Bounds on the magnetization curve of the mixed-spin (1, 1/2) Heisenberg antiferromagnet on a modulated square lattice, J = (1, 1/2, 3/4, 3/4)

Spins 1 (A sites) and 1/2 (B sites) sit on an infinite square lattice with a periodic pattern of couplings. Its 2D cell has three sites (A1, A2, B), and A1(1,0) is A1 shifted by (1,0) cells. Each cell's six bonds form four symmetry classes:
class 1, J₁ = 1: A1–B, A2–B (making three-site paths)
class 2, J₂ = 1/2: A1–A1(1,0), A2–A2(1,0) (making chains)
class 3, J₃ = 3/4: B–B(1,0) (making chains)
class 4, J₄ = 3/4: A1–A2(0,−1) (making dimers)
H = Σ J Sᵢ·Sⱼ − h Σ Sᶻᵢ counts each bond once, with ħ = 1. Bound the ground-state energy per site e at every h ≥ 0, and the field h* at which all spins become polarized.

Decimal bounds and ranges are rounded outwards (lower ends down, upper ends up). Gaps and the trial energy's size come from the rounded bounds.

Let c₁, c₂, c₃, c₄ be the mean of ⟨S·S⟩ over each class, and m that of ⟨Sᶻ⟩, which by site letter is m = (2/3)m(A) + (1/3)m(B). Then e = (2/3)c₁ + (1/3)c₂ + (1/4)c₃ + (1/4)c₄ − hm. A piece with total spin T has Tᶻ ≤ T, so any rising line under its levels, plotted against T, is an operator inequality in Tᶻ. Averaged over the piece's symmetry copies, it holds for these means in any state. S₁, S₂, … are a piece's spins as listed, and a sum of spins shares its letter with its quantum number.

The bond B–A1 has levels −1, 1/2 at T = 1/2, 3/2, so c₁ ≥ max[−1, (3/2)m(A) + (3/2)m(B) − 7/4].
The bond A1–A1(1,0) has levels −2, −1, 1 at T = 0, 1, 2, so c₂ ≥ max[−2, 2m(A) − 2, 4m(A) − 3].
The bond B–B(1,0) has levels −3/4, 1/4 at T = 0, 1, so c₃ ≥ max[−3/4, 2m(B) − 3/4].
The bond A1–A2(0,−1) likewise gives c₄ ≥ max[−2, 2m(A) − 2, 4m(A) − 3].
(a) On the square {B, A1(1,0), B(1,0), A1} (opposite corners first), K = S₁+S₂, L = S₃+S₄ and T = K+L give K·L = (1/2)T(T+1) − (1/2)L(L+1) − (1/2)K(K+1). Its lowest level for each T is −15/4, −11/4, −3/4, 9/4 at T = 0, 1, 2, 3, and Tᶻ averages to 2m(A) + 2m(B). So
  2c₁ + c₂ + c₃ ≥ max[−15/4, 2m(A) + 2m(B) − 15/4, 4m(A) + 4m(B) − 19/4, 6m(A) + 6m(B) − 27/4].
(b) On the three-arm star {A1, B, A1(1,0), A2(0,−1)}, K = S₂+S₃+S₄ and T = S₁+K give S₁·K = (1/2)T(T+1) − (1/2)K(K+1) − 1. Its lowest level for each T is −5/2, −7/2, −1, 5/2 at T = 1/2, 3/2, 5/2, 7/2, and Tᶻ averages to 3m(A) + m(B). So
  c₁ + c₂ + c₄ ≥ max[−7/2, (15/2)m(A) + (5/2)m(B) − 29/4, (21/2)m(A) + (7/2)m(B) − 39/4].
(c) On the three-arm star {B, B(1,0), A1, A2}, K = S₂+S₃+S₄ and T = S₁+K give S₁·K = (1/2)T(T+1) − (1/2)K(K+1) − 3/8. Its lowest level for each T is −3/4, −5/4, −7/4, 5/4 at T = 0, 1, 2, 3, and Tᶻ averages to 2m(A) + 2m(B). So
  2c₁ + c₃ ≥ max[−7/4, 6m(A) + 6m(B) − 31/4].
(d) On the square {A1, A2(1,−1), A1(1,0), A2(0,−1)} (opposite corners first), K = S₁+S₂, L = S₃+S₄ and T = K+L give K·L = (1/2)T(T+1) − (1/2)L(L+1) − (1/2)K(K+1). Its lowest level for each T is −6, −5, −3, 0, 4 at T = 0, 1, 2, 3, 4, and Tᶻ averages to 4m(A). So
  2c₂ + 2c₄ ≥ max[−6, 4m(A) − 6, 8m(A) − 7, 12m(A) − 9, 16m(A) − 12].

Minimizing e under these, with c₁ ≤ 1/2, c₂ ≤ 1, c₃ ≤ 1/4, c₄ ≤ 1, |m(A)| ≤ 1 and |m(B)| ≤ 1/2, gives a broken line:
h | optimal c₁, c₂, c₃, c₄ | optimal m(A), m(B) | e ≥
0 to 1/2 | −1/2, −2, −3/4, −1 | 0, 0 | −23/16
1/2 to 31/12 | −1, −1, 1/4, −3/2 | 1/4, 1/4 | −21/16 − (1/4)h
31/12 to 43/12 | −13/16, −1/2, −1/8, −1 | 1/2, 1/8 | −95/96 − (3/8)h
43/12 to 15/4 | −5/8, 0, −1/2, 0 | 3/4, 0 | −13/24 − (1/2)h
15/4 to 29/6 | −1/4, 0, −1/4, 0 | 3/4, 1/4 | −11/48 − (7/12)h
above 29/6 | 1/2, 1, 1/4, 1 | 1, 1/2 | 47/48 − (5/6)h
As e is concave in h, and its slope is at least −5/6, only the corners need proof, each by a positive combination of the inequalities. For example:
  h = 0: e = (1/24)c₃ + (1/12)(2c₁ + c₂ + c₃) + (1/4)(c₁ + c₂ + c₄) + (1/8)(2c₁ + c₃) ≥ −1/32 − 5/16 − 7/8 − 7/32 = −23/16
  h = 43/12: e = (1/12)(2c₁ − 3m(A) − 3m(B)) + (11/72)(c₄ − 4m(A)) + (17/72)(2c₁ + c₂ + c₃ − 4m(A) − 4m(B)) + (1/72)(2c₁ + c₃) + (7/72)(c₂ + c₄ − 6m(A)) ≥ −7/24 − 11/24 − 323/288 − 7/288 − 7/16 = −7/3
  h = 29/6: e = (2/9)(2c₁ − 3m(A) − 3m(B)) + (2/9)(c₂ − 4m(A)) + (5/36)(c₃ − 2m(B)) + (1/4)(c₄ − 4m(A)) + (1/9)(2c₁ + c₂ + c₃ − 6m(A) − 6m(B)) ≥ −7/9 − 2/3 − 5/48 − 3/4 − 3/4 = −439/144

Trial states give upper bounds. In the cone state the spins have azimuth 0° at A1, 0° at A2, 180° at B, advancing by 180° and 180° per cell along the axes, and one polar angle θ. So e ≤ −(47/48) sin²θ + (47/48) cos²θ − (5/6)h cos θ, which is least at cos θ = (10/47)h, up to 1.
State 1 has all spins up: c₁ = 1/2, c₂ = 1, c₃ = 1/4, c₄ = 1 and m = 5/6, so e ≤ 47/48 − (5/6)h.

The pieces are added one at a time below. Gaps are relative to 0.979, the size of the trial energy at h = 0. The last column is what the inequalities allow once e is at most the trial energy, before that is rounded.
h | e ≥ from bonds | with (a) | with (b) | with (c) | with (d) | e ≤ | gap | m over its saturated value
0 | −2.021 | −1.771 | −1.563 | −1.438 | −1.438 | −0.979 (cone) | 47% | ≤ 0.46
1 | −2.021 | −1.771 | −1.646 | −1.584 | −1.563 | −1.067 (cone) | 51% | ≤ 0.59
2 | −2.105 | −1.855 | −1.855 | −1.855 | −1.813 | −1.333 (cone) | 49% | ≤ 0.73
3 | −2.438 | −2.188 | −2.188 | −2.188 | −2.115 | −1.777 (cone) | 35% | 0.16 to 0.84
4 | −2.771 | −2.563 | −2.563 | −2.563 | −2.563 | −2.397 (cone) | 17% | 0.37 to 0.94

Above h = 29/6 the lower bound equals the polarized state's energy, so h* ≤ 29/6. The cone is lower than that state up to h = 47/10. Small tilts εu, with u = −2, −2, 3 on A1, A2, B and reversed with each step along the first or second axis, do better. As Σ(uᵢ − uⱼ)² is 50, 32, 36 and 16 by class, they change a cell's energy by ε²/2 times hΣSᵢuᵢ² − ΣJSᵢSⱼ(uᵢ − uⱼ)² = (25/2)h − 239/4, which is negative for h < 239/50. So 4.780 ≤ h* ≤ 4.834.